Density-matrix bounds for HCCAl as Al–C1–C2 bends, (6e, 7o)

The model geometry is linear, with these bond lengths in Å: Al–C1 1.97; C1–C2 1.23; C2–H 1.08. From there the angle Al–C1–C2 is set to θ = 90°, 105°, 120°, 135°, 150°, 165° and 180°, the two arms turning rigidly. At each point H is the Coulomb Hamiltonian of 6 electrons in the 7 natural orbitals of a ¹A′ CASSCF/def2-SVP solution, with 10 inner orbitals (9 a′, 1 a″) kept full. This finite model is defined by its integrals in double precision, and its lower bounds say nothing about the continuum.

Orbitals at 165° (Cs labels; main atomic weights):
1 (a″): π(C1–C2); C2 2p 49%, C1 2p 49%
2 (a′): in-plane π(C1–C2); C2 2p 49%, C1 2p 48%
3 (a′): on Al; Al 3s 77%, Al 3p 20%
4 (a′): mixed; C2 2p 39%, Al 3p 35%
5 (a″): mixed π; C2 2p 37%, Al 3p 37%
6 (a′): in-plane π*(Al–C1, C1–C2); Al 3p 54%, C1 2p 25%
7 (a″): π*(Al–C1, C1–C2); Al 3p 52%, C1 2p 27%

E(θ) is H's lowest singlet eigenvalue, in millihartree (mEh) from −318.019 hartree. The correlation energy will mean its depth below the restricted Hartree–Fock solution of H that is reached from Φ, the closed-shell determinant of these orbitals with most weight in that state. How do the lower bounds hold up along this path, and do MP2 or coupled cluster fall below them?

Energy bounds are rounded outwards (lower ones down, upper ones up), and MP2, CCSD and CCSD(T) energies towards E. The bounds' gaps, and the percentages that follow, come from the printed numbers.

⟨H⟩ is linear in the one- and two-electron density matrices (the moments), so its minimum under conditions that every state obeys is a lower bound, here certified in interval arithmetic. The minimizing moments are called the optimum. With annihilators a, occupations n = a†a and their total N, ⟨B†B⟩ ≥ 0 for any linear combination B of monomials aa (D), a†a† (Q) or a†a (G). For aaa (T1) or a†aa (T2), the three-electron terms cancel in ⟨B†B + BB†⟩ ≥ 0. The moments are spin-invariant, and obey the sum rules ⟨X(N − 6)⟩ = ⟨XS_z⟩ = 0 for X = 1 or a†a.

Full CI gives the trial state Ψ (¹A′), which is numerically exact, so the gaps below are the lower bounds' own slack.
θ | natural occupations | weight of Φ | correlation energy | E ≤
90° | 1.94 1.94 1.88 0.07 0.06 0.06 0.05 | 0.89 | 95.1 | −73.404
105° | 1.94 1.93 1.88 0.07 0.07 0.06 0.06 | 0.88 | 97.2 | −81.968
120° | 1.94 1.93 1.88 0.07 0.07 0.06 0.05 | 0.88 | 98.7 | −88.185
135° | 1.94 1.93 1.88 0.07 0.07 0.06 0.05 | 0.88 | 99.5 | −93.370
150° | 1.93 1.93 1.88 0.07 0.07 0.06 0.06 | 0.88 | 99.8 | −97.309
165° | 1.93 1.93 1.88 0.07 0.07 0.06 0.06 | 0.88 | 99.9 | −99.769
180° | 1.93 1.93 1.88 0.07 0.07 0.06 0.06 | 0.88 | 99.9 | −100.616

Lower bounds, with each gap as a share of the correlation energy:
θ | DQ | DQG | DQG+T1 | DQG+T1+T2
90° | −396 (339%) | −79.55 (6.5%) | −75.85 (2.6%) | −74.061 (0.69%)
105° | −420 (348%) | −88.42 (6.6%) | −84.44 (2.5%) | −82.673 (0.73%)
120° | −440 (356%) | −94.49 (6.4%) | −90.62 (2.5%) | −88.920 (0.74%)
135° | −456 (364%) | −99.20 (5.9%) | −95.75 (2.4%) | −94.119 (0.75%)
150° | −470 (373%) | −102.59 (5.3%) | −99.60 (2.3%) | −98.063 (0.76%)
165° | −479 (380%) | −104.57 (4.8%) | −101.94 (2.2%) | −100.516 (0.75%)
180° | −482 (382%) | −105.18 (4.6%) | −102.68 (2.1%) | −101.356 (0.74%)
mean seconds | 0.1 | 0.2 | 0.5 | 2.6

Next is the DQG optimum, uncertified. An eigenvalue is the least value of a condition's mean square over B with coefficients of norm 1 (– if above −10⁻⁵).
θ | DQG gap | largest difference from Ψ's occupations | T1 eigenvalue | T2 eigenvalue | gap closed by T1
90° | 6.146 | 0.011 | −0.019 | −0.037 | 60%
105° | 6.452 | 0.012 | −0.020 | −0.041 | 62%
120° | 6.305 | 0.012 | −0.020 | −0.041 | 61%
135° | 5.83 | 0.012 | −0.020 | −0.042 | 59%
150° | 5.281 | 0.012 | −0.020 | −0.042 | 57%
165° | 4.801 | 0.011 | −0.019 | −0.043 | 55%
180° | 4.564 | 0.011 | −0.024 | −0.061 | 55%

At 90°, Ψ has the leading weights |2220000⟩ 0.887, |2200200⟩ 0.014, |2200002⟩ 0.013 (digits are occupations of that point's natural orbitals, in order). The DQG optimum violates T2, for example on orbitals 1 [π(C1–C2)], 3 [on Al], 5 [mixed π] and 6 [π*(Al–C1, C1–C2)]. Take B₁ = a†₅↓a₃↑a₁↑, B₂ = a†₆↓a₃↑a₁↑ and B₃ = a†₃↓a₅↑a₁↑ (braces are anticommutators).
rounded mean of | Ψ | DQG
{B₁†, B₁} = n₁↑n₃↑(1−n₅↓) + (1−n₁↑)(1−n₃↑)n₅↓ = n₅↓ + n₁↑n₃↑ − n₁↑n₅↓ − n₃↑n₅↓ | 0.913 | 0.948
{B₂†, B₂} = n₁↑n₃↑(1−n₆↓) + (1−n₁↑)(1−n₃↑)n₆↓ | 0.910 | 0.945
{B₃†, B₃} = n₁↑(1−n₃↓)n₅↑ + (1−n₁↑)n₃↓(1−n₅↑) | 0.038 | 0.013
{B₁†, B₂} = −[n₁↑n₃↑ − (1−n₁↑)(1−n₃↑)]a†₆↓a₅↓ = (1 − n₁↑ − n₃↑)a†₆↓a₅↓ | −0.004 | −0.002
{B₁†, B₃} = −[n₁↑ + (1−n₁↑)]a†₃↑a†₃↓a₅↓a₅↑ = −a†₃↑a†₃↓a₅↓a₅↑ | 0.116 | 0.114
{B₂†, B₃} = −[n₁↑ + (1−n₁↑)]a†₃↑a†₃↓a₆↓a₅↑ = −a†₃↑a†₃↓a₆↓a₅↑ | −0.076 | −0.078
For B = B₁ − B₂ − 8B₃, the last column gives ⟨B†B + BB†⟩ = 0.948 + 0.945 + 64×0.013 + 2×0.002 − 16×0.114 − 16×0.078 = −0.343, against 1.191 in Ψ. Alone, this 3×3 block, the better of two tried, gives E ≥ −79.52, closing 0.5% of the gap.

At 105°, where the DQG gap is largest in mEh, Ψ has the leading weights |2220000⟩ 0.883, |2200020⟩ 0.023, |2022000⟩ 0.017. The DQG optimum violates T1, for example on orbitals 1 [π(C1–C2)], 2 [in-plane π(C1–C2)], 4 [in-plane π*(C1–C2)], 5 [mixed π] and 7 [π*(Al–C1, C1–C2)]. Take B₁ = a₇↑a₅↑a₂↑ and B₂ = a₅↑a₄↑a₁↑.
rounded mean of | Ψ | DQG
{B₁†, B₁} = n₂↑n₅↑n₇↑ + (1−n₂↑)(1−n₅↑)(1−n₇↑) = 1 − n₂↑ − n₅↑ − n₇↑ + n₂↑n₅↑ + n₂↑n₇↑ + n₅↑n₇↑ | 0.0269 | 0.0364
{B₂†, B₂} = n₁↑n₄↑n₅↑ + (1−n₁↑)(1−n₄↑)(1−n₅↑) | 0.0101 | 0.0056
{B₁†, B₂} = −[n₅↑ + (1−n₅↑)]a†₂↑a†₇↑a₄↑a₁↑ = −a†₂↑a†₇↑a₄↑a₁↑ | 0.0145 | 0.0174
In the last column the cross term's size exceeds the Cauchy–Schwarz limit √(0.0364×0.0056) = 0.0143. For B = B₁ − 2B₂, ⟨B†B + BB†⟩ = 0.0364 + 4×0.0056 − 4×0.0174 = −0.0108, against 0.0093 in Ψ. Alone, this 2×2 block gives E ≥ −88.39, closing 0.5% of the gap.

That optimum also violates T2, for example on orbitals 1 [π(C1–C2)], 3 [on Al], 5 [mixed π] and 7 [π*(Al–C1, C1–C2)]. Take B₁ = a†₅↓a₃↑a₁↑, B₂ = a†₇↓a₃↑a₁↑ and B₃ = a†₃↓a₅↑a₁↑.
rounded mean of | Ψ | DQG
{B₁†, B₁} = n₁↑n₃↑(1−n₅↓) + (1−n₁↑)(1−n₃↑)n₅↓ = n₅↓ + n₁↑n₃↑ − n₁↑n₅↓ − n₃↑n₅↓ | 0.909 | 0.947
{B₂†, B₂} = n₁↑n₃↑(1−n₇↓) + (1−n₁↑)(1−n₃↑)n₇↓ | 0.910 | 0.946
{B₃†, B₃} = n₁↑(1−n₃↓)n₅↑ + (1−n₁↑)n₃↓(1−n₅↑) | 0.027 | 0.010
{B₁†, B₂} = −[n₁↑n₃↑ − (1−n₁↑)(1−n₃↑)]a†₇↓a₅↓ = (1 − n₁↑ − n₃↑)a†₇↓a₅↓ | −0.004 | −0.002
{B₁†, B₃} = −[n₁↑ + (1−n₁↑)]a†₃↑a†₃↓a₅↓a₅↑ = −a†₃↑a†₃↓a₅↓a₅↑ | 0.084 | 0.081
{B₂†, B₃} = −[n₁↑ + (1−n₁↑)]a†₃↑a†₃↓a₇↓a₅↑ = −a†₃↑a†₃↓a₇↓a₅↑ | −0.083 | −0.085
For B = B₁ − B₂ − 9B₃, the last column gives ⟨B†B + BB†⟩ = 0.947 + 0.946 + 81×0.010 + 2×0.002 − 18×0.081 − 18×0.085 = −0.281, against 1.008 in Ψ. Alone, this 3×3 block gives E ≥ −88.39, closing 0.5% of the gap.

At 165°, Ψ has the leading weights |2220000⟩ 0.879, |2200101⟩ 0.014, |2201010⟩ 0.013. The DQG optimum violates T1, for example on orbitals 1 [π(C1–C2)], 2 [in-plane π(C1–C2)], 5 [mixed π], 6 [in-plane π*(Al–C1, C1–C2)] and 7 [π*(Al–C1, C1–C2)]. Take B₁ = a₇↑a₅↑a₂↓ and B₂ = a₆↓a₅↑a₁↑.
rounded mean of | Ψ | DQG
{B₁†, B₁} = n₂↓n₅↑n₇↑ + (1−n₂↓)(1−n₅↑)(1−n₇↑) = 1 − n₂↓ − n₅↑ − n₇↑ + n₂↓n₅↑ + n₂↓n₇↑ + n₅↑n₇↑ | 0.0232 | 0.0310
{B₂†, B₂} = n₁↑n₅↑n₆↓ + (1−n₁↑)(1−n₅↑)(1−n₆↓) | 0.0092 | 0.0000
{B₁†, B₂} = [n₅↑ + (1−n₅↑)]a†₂↓a†₇↑a₆↓a₁↑ = a†₂↓a†₇↑a₆↓a₁↑ | 0.0044 | 0.0062
In the last column B₂ has a mean square of about zero, which by Cauchy–Schwarz leaves no room for such a cross term. For B = B₁ − 4B₂, ⟨B†B + BB†⟩ = 0.0310 + 16×0.0000 − 8×0.0062 = −0.0186, against 0.1352 in Ψ. Alone, this 2×2 block gains next to nothing.

That optimum also violates T2, for example on orbitals 1 [π(C1–C2)], 3 [on Al], 5 [mixed π] and 7 [π*(Al–C1, C1–C2)]. Take B₁ = a†₇↓a₃↑a₁↑, B₂ = a†₅↓a₃↑a₁↑ and B₃ = a†₃↓a₇↑a₁↑.
rounded mean of | Ψ | DQG
{B₁†, B₁} = n₁↑n₃↑(1−n₇↓) + (1−n₁↑)(1−n₃↑)n₇↓ = n₇↓ + n₁↑n₃↑ − n₁↑n₇↓ − n₃↑n₇↓ | 0.9064 | 0.9453
{B₂†, B₂} = n₁↑n₃↑(1−n₅↓) + (1−n₁↑)(1−n₃↑)n₅↓ | 0.9021 | 0.9443
{B₃†, B₃} = n₁↑(1−n₃↓)n₇↑ + (1−n₁↑)n₃↓(1−n₇↑) | 0.0400 | 0.0161
{B₁†, B₂} = −[n₁↑n₃↑ − (1−n₁↑)(1−n₃↑)]a†₅↓a₇↓ = (1 − n₁↑ − n₃↑)a†₅↓a₇↓ | 0.0047 | 0.0002
{B₁†, B₃} = −[n₁↑ + (1−n₁↑)]a†₃↑a†₃↓a₇↓a₇↑ = −a†₃↑a†₃↓a₇↓a₇↑ | 0.1014 | 0.1100
{B₂†, B₃} = [n₁↑ + (1−n₁↑)]a†₃↑a†₃↓a₇↑a₅↓ = a†₃↑a†₃↓a₇↑a₅↓ | 0.0823 | 0.0826
For B = B₁ + B₂ − 8B₃, the last column gives ⟨B†B + BB†⟩ = 0.9453 + 0.9443 + 64×0.0161 + 2×0.0002 − 16×0.1100 − 16×0.0826 = −0.1612, against 1.4387 in Ψ. Alone, this 3×3 block gains next to nothing.

MP2, CCSD (iterated from the CISD amplitudes) and CCSD(T) are floating-point values for the same H, on the restricted Hartree–Fock solution that Φ relaxes to.
θ | HOMO–LUMO gap (hartree) | MP2 | CCSD | CCSD(T)
90° | 0.44 | −47.0 | −72.55 | −72.74
105° | 0.44 | −54.9 | −81.06 | −81.24
120° | 0.44 | −60.7 | −87.24 | −87.41
135° | 0.44 | −65.8 | −92.42 | −92.57
150° | 0.44 | −69.8 | −96.37 | −96.50
165° | 0.44 | −72.3 | −98.85 | −98.96
180° | 0.44 | −73.2 | −99.70 | −99.80
All the values shown lie above the upper bounds, and so above E.

One point's lower bound and another's upper bound enclose E(90°) − E(180°), which the trial energies put at 27.212.
conditions | at least | at most | width over that
DQG | −79.55 − (−100.616) = 21.066 | −73.404 − (−105.18) = 31.776 | 39%
DQG+T1 | −75.85 − (−100.616) = 24.766 | −73.404 − (−102.68) = 29.276 | 17%
DQG+T1+T2 | −74.061 − (−100.616) = 26.555 | −73.404 − (−101.356) = 27.952 | 5.1%
DQG+T1+T2 proves that 180° is the lowest of these points in this orbital space, whereas DQG+T1 cannot rule out 165°.